Delsarte–Yudin bounds for 61 particles on the sphere S⁴ with the long-range repulsion −r

N = 61 classical particles lie on the unit sphere in ℝ⁵, and r is the chord between two. The energy E sums −r over all 1830 pairs, and E₀ is its minimum.

Bounds are rounded outwards (lower ones down, upper ones up). Gaps come from the printed bounds, and shares of the gap are rounded so that they add up.

With t = x·y = 1 − r²/2, a pair has f(t) = −(2 − 2t)^(1/2). The zonal polynomials of S⁴ are P₁ = t, P₂ = (5t² − 1)/4, P₃ = (7t³ − 3t)/4, P₄ = (21t⁴ − 14t² + 1)/8, P₅ = (33t⁵ − 30t³ + 5t)/8, P₆ = (429t⁶ − 495t⁴ + 135t² − 5)/64, … By the addition theorem, each structure factor S_k = 1 + (2/61) Σ_pairs P_k(t) is a sum of squares. For h = Σ c_k P_k,
E = 1860.5 c₀ − 30.5 h(1) + Σ_pairs (f − h) + 30.5 Σ_(k≥1) c_k S_k,
so E₀ ≥ 1860.5 c₀ − 30.5 h(1) if h ≤ f and c₁, c₂, … ≥ 0.

Where should h touch f? The uniform moments are ⟨t^j⟩ = 0, 1/5, 0, 3/35, 0, 1/21, 0, … If S₁ to S_m vanished, a particle's 60 partners would have Σ t^j = 61⟨t^j⟩ − 1 = −1, 56/5, −1, 148/35, −1, 40/21, −1, … up to j = m. Rule m, the Gauss or Radau quadrature for these sums, puts w partners at each root t of a polynomial. As f's derivatives are nonnegative, its Hermite interpolant there is an h ≤ f. Each has c_k ≥ 0, and proves E₀ ≥ 30.5 Σ w f. The last column is the rule's own 1 + Σ w P_(m+1)(t), which no real configuration can make negative. All entries are calculated from the unrounded t and w.
m | polynomial | t (w) | f(t) | lower bound | S_(m+1)
1 | 60t + 1 | −0.017 (60) | −1.426 | −2609.5 | −14
2 | (t + 1)(295t − 51) | −1 (9.7), 0.173 (50.3) | −2.000, −1.286 | −2564.9 | −15
3 | 275t² + 20t − 51 | −0.469 (28.63), 0.396 (31.37) | −1.714, −1.099 | −2548.32 | −5.5
4 | (t + 1)(357t² − 62t − 51) | −1 (2.72), −0.301 (32.84), 0.475 (24.44) | −2.000, −1.613, −1.025 | −2545.60 | −5.0
5 | 287t³ + 70t² − 103t − 10 | −0.691 (11.73), −0.093 (29.94), 0.540 (18.33) | −1.839, −1.479, −0.9591 | −2544.498 | −1.2
6 | (t + 1)(651t³ + 63t² − 217t − 9) | −1 (0.71), −0.608 (14.14), −0.041 (28.03), 0.552 (17.12) | −2.000, −1.793, −1.443, −0.9464 | −2544.388 | 1.4
At m = 7, 231t⁴ + 420t³ − 14t² − 140t − 9 has a root outside (−1, 1). Rule 6 has S₈ = 5.1, S₉ = −0.92, S₁₀ = −0.45, S₁₁ = 0.80, S₁₂ = 1.9.

For an explicit h of degree 5, round the nodes to −0.7, −0.7, −0.1, −0.1, 0.5, 0.5 (doubled where h is tangent). Calculated unrounded and shown to 6 decimals, f's divided differences are
order 0: −1.843909, −1.843909, −1.48324, −1.48324, −1, −1
order 1: 0.542326, 0.601115, 0.6742, 0.805399, 1
order 2: 0.097982, 0.121808, 0.218666, 0.324334
order 3: 0.039709, 0.080715, 0.176114
order 4: 0.034172, 0.079498
order 5: 0.037772
h = −1.843909 + 0.542326(t + 0.7) + 0.097982(t + 0.7)² + 0.039709(t + 0.7)²(t + 0.1) + 0.034172(t + 0.7)²(t + 0.1)² + 0.037772(t + 0.7)²(t + 0.1)²(t − 0.5)
= −1.414249 + 0.706415t + 0.173699t² + 0.093629t³ + 0.075721t⁴ + 0.037772t⁵
= −1.373019 + 0.755535 P₁ + 0.179344 P₂ + 0.073124 P₃ + 0.028846 P₄ + 0.009157 P₅.
Here f − h = (t + 0.7)²(t + 0.1)²(t − 0.5)² f⁽⁶⁾(ξ)/720 ≥ 0, h(1) = −0.327013 and E₀ ≥ −2544.53.

Rule 6 violates S₉ ≥ 0. Linear programs go further, with h ≤ f proved in interval arithmetic.
degree | k > 6 held at S_k ≈ 0 | nearest shells t (w) with w ≥ 0.01, uncertified | lower bound | next S_k ≤ −0.002 (k ≤ 22) | seconds
9 | 9 | −0.59 (14.12), −0.036 (27.67), 0.553 (17.04) | −2544.384 | S₁₀ = −1.4 | 0.06
10 | 9, 10 | −0.407 (8.52), −0.012 (25.31), 0.555 (16.77) | −2544.3727 | S₁₁ = −0.31 | 0.05
11 | 9, 10, 11 | −0.346 (8.22), −0.003 (24.22), 0.556 (16.71) | −2544.3708 | – | 0.07

The best of 1000 numerical descents has, numerically, 30 kinds of site, with t from −0.992 to 0.668. Its verified energy gives −2544.3708 ≤ E₀ ≤ −2544.2743. Random positions average −2509.71, so the correlation energy (the amount that the upper bound saves) is 34.56. Relative to the correlation energy, the gap is 189% at degree 1, 60% at 2, 12% at 3, 3.8% at 4, 0.65% at 5, 0.33% at 6, 0.32% at 9, 0.28% at 10 and 0.28% at 11.

Of the remaining gap of 0.0965, Σ (f − h) supplies 49.6% (all shares are uncertified, and from unrounded values). Here the trial's pairs are assigned to the relaxed optimum's nearest shell in t:
r | partners, relaxed | partners, trial | share of gap
0.943 | 16.7 | 17.08 | 41.9%
1.417 | 24.2 | 21.74 | 6.5%
1.641 | 8.22 | 11.31 | 0.5%
1.822 | 10.2 | 9.44 | 0.6%
1.991 | 0.61 | 0.43 | 0.1%
The S_k supply 50.4%. Forbidding P_k at degree 11 adds the last column to the relative gap. A 0 means zero within the solvers' tolerance.
k | c_k | relaxed S_k | trial S_k | share of gap | loss
1 | 0.757 | 0 | 4.7×10⁻¹⁰ | under 0.1% | 2000%
2 | 0.183 | 0 | 3.6×10⁻⁵ | 0.2% | 158%
3 | 0.0782 | 0 | 0.00019 | 0.5% | 46%
4 | 0.0350 | 0 | 0.0014 | 1.6% | 10%
5 | 0.0134 | 0 | 0.012 | 5.1% | 2.9%
6 | 0.00326 | 0 | 0.21 | 22.1% | 0.20%
7 | 0 | 1.9 | 2.4 | 0% | 0
8 | 0 | 3.9 | 2.3 | 0% | 0
9 | 0.000544 | 0 | 0.41 | 7.0% | 0.026%
10 | 0.000579 | 0 | 0.54 | 10.0% | 0.036%
11 | 0.000226 | 0 | 0.55 | 3.9% | 0.0055%

No slack term can exceed the gap, so a ground state has every r ≥ 0.27 (by interval bounds on the last f − h; the trial's least is 0.815) and S₁ ≤ 0.0965/(30.5c₁) ≤ 0.0042, or |Σx| ≤ 0.51.